A one-dimensional cluster A₂BC with contact forces

The real line holds two bosons A of mass 4, one particle B of mass 9 and a fixed centre C. H = Σpᵢ²/2mᵢ + Σgᵢⱼδ(xᵢ − xⱼ) over six pairs (ħ = 1), where g(AA) = 0, g(AB) = −1, g(AC) = −2 and g(BC) = −1. Is A₂BC stable, and where is the bottom E of its spectrum?

Decimal bounds, including those on the margin of stability, are rounded outwards (lower ones down, upper ones up). Percentages come from the printed bounds.

A pair of reduced mass μ has the cusp exp(−κ|x|), with κ = −μg: κ(AA) = 0 × 2 = 0, κ(AB) = 1 × 36/13 = 36/13, κ(AC) = 2 × 4 = 8 and κ(BC) = 1 × 9 = 9. So AB is bound at −½ × 36/13 × 1 = −18/13, AC is bound at −½ × 8 × 2 = −8 and BC is bound at −½ × 9 × 1 = −9/2.

Share each particle's kinetic energy equally among its attractive pairs (two for A, three for B), which then have reduced masses μ(AB) = 216/35, μ(AC) = 8 and μ(BC) = 27. That gives E ≥ −Σμg²/2 = −3617/70 ≥ −51.6715.

Barta: E is at least the least Hψ/ψ of any positive ψ. The product ψ of the six cusps cancels every δ, and decays in each gap at the rate a = Σκ of the pairs spanning it. With vᵢ = −∂ᵢ ln ψ/mᵢ, the six orderings up to reflection have
ordering | a | v | Hψ/ψ = −Σ½mv² | probability
AABC | 140/13, 280/13, 25 | −35/13, −35/13, −5/13, 0 | −2450/169 − 2450/169 − 225/338 = −10025/338 | 0.1109
AACB | 140/13, 280/13, 189/13 | −35/13, −35/13, 0, 21/13 | −2450/169 − 2450/169 − 3969/338 = −13769/338 | 0.1907
ABAC | 140/13, 257/13, 25 | −35/13, −1, −17/13, 0 | −2450/169 − 9/2 − 578/169 = −7577/338 | 0.1208
ABCA | 140/13, 257/13, 140/13 | −35/13, −1, 0, 35/13 | −2450/169 − 9/2 − 2450/169 = −11321/338 | 0.2804
ACAB | 140/13, 257/13, 189/13 | −35/13, 0, 17/13, 21/13 | −2450/169 − 578/169 − 3969/338 = −10025/338 | 0.2077
BAAC | 189/13, 257/13, 25 | −21/13, −17/13, −17/13, 0 | −3969/338 − 578/169 − 578/169 = −6281/338 | 0.0895
The least value, in AACB, proves E ≥ −13769/338 ≥ −40.7367. The probabilities go as 1/Πa, and averaging with their unrounded values gives E ≤ −30.9809.

The v need not be a gradient. Squaring ∂ᵢ + mᵢvᵢ proves E ≥ −max Σ½mv² whenever the separation speeds of two neighbours, before and after their exchange, add up to at least −2g: 0 for AA, 2 for AB, 4 for AC and 2 for BC. The centre C keeps v = 0. The optimum rounds to this, with v reversed and negated in mirror images.
ordering | v | Σ½mv²
AABC | −2.73, −2.73, −0.62, 0 | 31.5414
AACB | −2.4, −2.4, 0, 1.38 | 31.6098
ABAC | −2.95, −1.45, −1.56, 0 | 31.73345
ABCA | −2.75, −1, 0, 2.44 | 31.5322
ACAB | −2.36, 0, 1.6, 1.85 | 31.66045
BAAC | −2.14, −1.64, −1.64, 0 | 31.3666
In ABCA, for instance, AB has 1.75 + 0.25 = 2 with BACA, BC has 1 + 1 = 2 with ACBA and CA has 2.44 + 1.56 = 4 with ABAC. Hence E ≥ −31.73345.

For an upper bound, let the rate in a gap depend freely on the two groups that it separates: a = 10.3 for A–ABC, 14.8 for B–A₂C, 27 for C–A₂B, 20.5 for A₂–BC and 20.9 for AB–AC.
ordering | probability | v | Σ½mv² | contacts Σga
AABC | 0.1130 | −2.575, −2.55, −13/18, 0 | 28.61 | −20.5 − 27 = −47.5
AACB | 0.2062 | −2.575, −2.55, 0, 74/45 | 38.44 | −41 − 14.8 = −55.8
ABAC | 0.1109 | −2.575, −53/45, −1.525, 0 | 24.15 | −10.3 − 20.9 − 54 = −85.2
ABCA | 0.2906 | −2.575, −53/45, 0, 2.575 | 32.76 | −10.3 − 20.9 − 20.6 = −51.8
ACAB | 0.2022 | −2.575, 0, 1.525, 74/45 | 30.08 | −20.6 − 41.8 − 14.8 = −77.2
BAAC | 0.0771 | −74/45, −1.525, −1.525, 0 | 21.47 | −14.8 − 54 = −68.8
The unrounded entries give E ≤ −31.1929, and sums of 3, 8 and 24 such functions, with identical particles told apart and then symmetrized, give −31.2401, −31.3285 and −31.3577 (1.4 s).

Against E ≤ −31.3577, relative gaps are 65% for shared kinetic energy, 30% for Barta and 0.73% for the unrounded v, whose bound is −31.5868 (20 ms). Uncertified, the optimum's multipliers (and the trial state) give probability 0.301 (0.292) to ABCA, 0.239 (0.220) to AACB and 0.199 (0.205) to ACAB, the trial state's three likeliest orderings, while ⟨δ⟩ is 4.97 (4.95) for AA, 6.79 (6.61) for AB, 9.41 (9.35) for AC and 11.95 (12.10) for BC.

The same bound on the fragments gives thresholds of at least −17.8641 for A + ABC, −16 for B + A₂C, −122/13 for AB + AC, −9/2 for A₂ + BC and at least −2.8381 for C + A₂B. So A₂BC is stable, by at least 13.4936, or about 43% of |E|.